Quantum bond vibrations in a C₁₈H₁₄ skeleton with two six-membered rings and one seven-membered ring

In a Su–Schrieffer–Heeger model without Coulomb terms, 18 π electrons in all, each of spin ½, move on 18 carbon atoms, bonded along 1–2–3–4–5–6–7–8–2, 4–12–11–10–9–5, 11–13–14–15–16–17–18–13. The one-electron matrix h has −t on each of the 20 bonds, and each t is the coordinate of its own untruncated oscillator, with the potential (t − 1)²/κ and the quantum ω. In units of an unstrained bond's hopping, κ = 0.6 and ω = 0.05. Enclose the ground energy E, counted from the free oscillators' zero-point energy.

Bounds are rounded outwards (lower ones down, upper ones up), and both terms of a bond's energy are rounded so as to lower it. The tables' gaps come from the printed numbers.

At t = 1, det(x + h) = (x − 1)²(x + 1)²(x¹⁴ − 18x¹² + 126x¹⁰ − 433x⁸ − 2x⁷ + 755x⁶ + 16x⁵ − 614x⁴ − 34x³ + 174x² + 16x − 4). The occupied Hückel levels are −2.387, −2.125, −1.796, −1.514, −1.327, −1.000, −1.000, −0.733, −0.115, which before rounding give −23.995. A Lewis structure that doubles 1–2, 3–4, 5–6, 7–8, 9–10, 11–12, 13–18, 14–15, 16–17, at t = 1.6, gives E ≤ −9·2.6 = −23.4.

At any geometry the electrons' energy is at least −tr|X|, with X = h − μ, and tr|X| ≤ tr(A + XA⁻¹X)/2 for every matrix A > 0. That is quadratic in the t's, so H lies above a set of softened harmonic oscillators. For μ = 0 and a diagonal A, each atom adds −A/2. A bond gains −ct², with c the mean of 1/A on its two atoms, and its ground energy is −c/(1 − κc) + (ω/2)(√(1 − κc) − 1).
A = 2.1, as in McClelland's bound, gives E ≥ −18·1.05 − 20(0.6667 + 0.0039) = −32.312. Better, take A = 1.5 on the one atom with one bond, 2 on the twelve atoms with two bonds and 2.4 on the five atoms with three bonds:
one bond of type 1–3: c = 13/24, 1 − κc = 27/40, energy −0.8025 − 0.0045
seven bonds of type 2–2: c = 1/2, 1 − κc = 7/10, energy −0.7143 − 0.0041
ten bonds of type 2–3: c = 11/24, 1 − κc = 29/40, energy −0.6322 − 0.0038
two bonds of type 3–3: c = 5/12, 1 − κc = 3/4, energy −0.5556 − 0.0034
So E ≥ −(1·1.5 + 12·2 + 5·2.4)/2 − 1·0.807 − 7·0.7184 − 10·0.636 − 2·0.559 = −32.0638.

From above, relaxing the bonds to t = 1 + κp, with p the bond order, moves the levels to −3.19, −2.88, −2.45, −2.07, −1.79, −1.42, −1.41, −1.06, −0.24, at an elastic cost of 4.544. From the unrounded levels, that determinant gives E ≤ −28.484, and mixing in states with one phonon and one electron–hole pair gives E ≤ −28.513 (20 ms). The unrounded levels' HOMO–LUMO gap goes from 0.338 to 0.637. The tables give upper minus lower bound relative to the upper bound's gain over Hückel, here 4.518. The choice A = |X|, with μ at the Fermi level, makes the inequality exact at one geometry. At the relaxed one its diagonal is 1.19, 2.21, 1.56, 2.13, 2.08, 1.66, 1.84, 1.66, 1.79, 1.79, 2.09, 1.70, 2.12, 1.81, 1.87, 1.84, 1.87, 1.81. The first two rows are worked above, and each later bound is a separate certificate with a full matrix A.
A | E ≥ | gap
a number | −32.312 | 84%
by number of bonds | −32.0638 | 79%
|X| with every t ≈ 1.36 | no bound: the oscillators are unstable | undefined
|X| at the relaxed geometry | −28.636 | 2.7%
optimized (40 ms) | −28.631 | 2.6%

At the relaxed geometry the comparison potential touches the true one and is convex, so for classical nuclei that geometry is the global minimum (to 10⁻⁶ in energy). The optimized A leaves frequencies of 0.39 to 0.86 times ω. Against the determinant it loses 0.147, 2.7% of that in the potential's minimum and 97.3% in zero-point energy, while the phonon admixture gains 0.029. Uncertified:
bonds | Hückel p | relaxed t | mean t in the lower bound
1–2 | 0.72 | 1.48 | 1.47
2–3 | 0.49 | 1.26 | 1.27
2–8 | 0.46 | 1.24 | 1.24
3–4 | 0.64 | 1.43 | 1.41
4–5 | 0.44 | 1.24 | 1.25
4–12 | 0.53 | 1.29 | 1.30
5–6 | 0.62 | 1.42 | 1.40
5–9 | 0.53 | 1.28 | 1.29
6–7 | 0.59 | 1.31 | 1.32
7–8 | 0.73 | 1.48 | 1.46
9–10 | 0.75 | 1.48 | 1.47
10–11 | 0.52 | 1.28 | 1.29
11–12 | 0.69 | 1.45 | 1.44
11–13 | 0.38 | 1.20 | 1.21
13–14, 13–18 | 0.62 | 1.37 | 1.37
14–15, 17–18 | 0.68 | 1.41 | 1.41
15–16, 16–17 | 0.66 | 1.40 | 1.39

one change | range of relaxed t | E ≥, relaxed A | E ≥, optimized A | E ≤ | gap
ω = 0.03 | as above | −28.575 | −28.573 | −28.502 | 1.6%
ω = 0.3 | as above | −29.389 | −29.283 | −28.640 | 14%
ω = 0.5 | as above | −29.992 | −29.755 | −28.723 | 22%
ω = 1 | as above | −31.500 | −30.835 | −28.889 | 40%
κ = 0.1 | 1.04 to 1.08 | −24.767 | −24.767 | −24.742 | 3.3%
κ = 0.2 | 1.07 to 1.15 | −25.539 | −25.538 | −25.492 | 3.1%
κ = 0.3 | 1.11 to 1.23 | −26.311 | −26.310 | −26.244 | 2.9%
κ = 1.2 | 1.36 to 2.03 | unstable | −33.335 | −33.140 | 2.1%
κ = 1.5 | 1.43 to 2.33 | unstable | −35.735 | −35.506 | 2.0%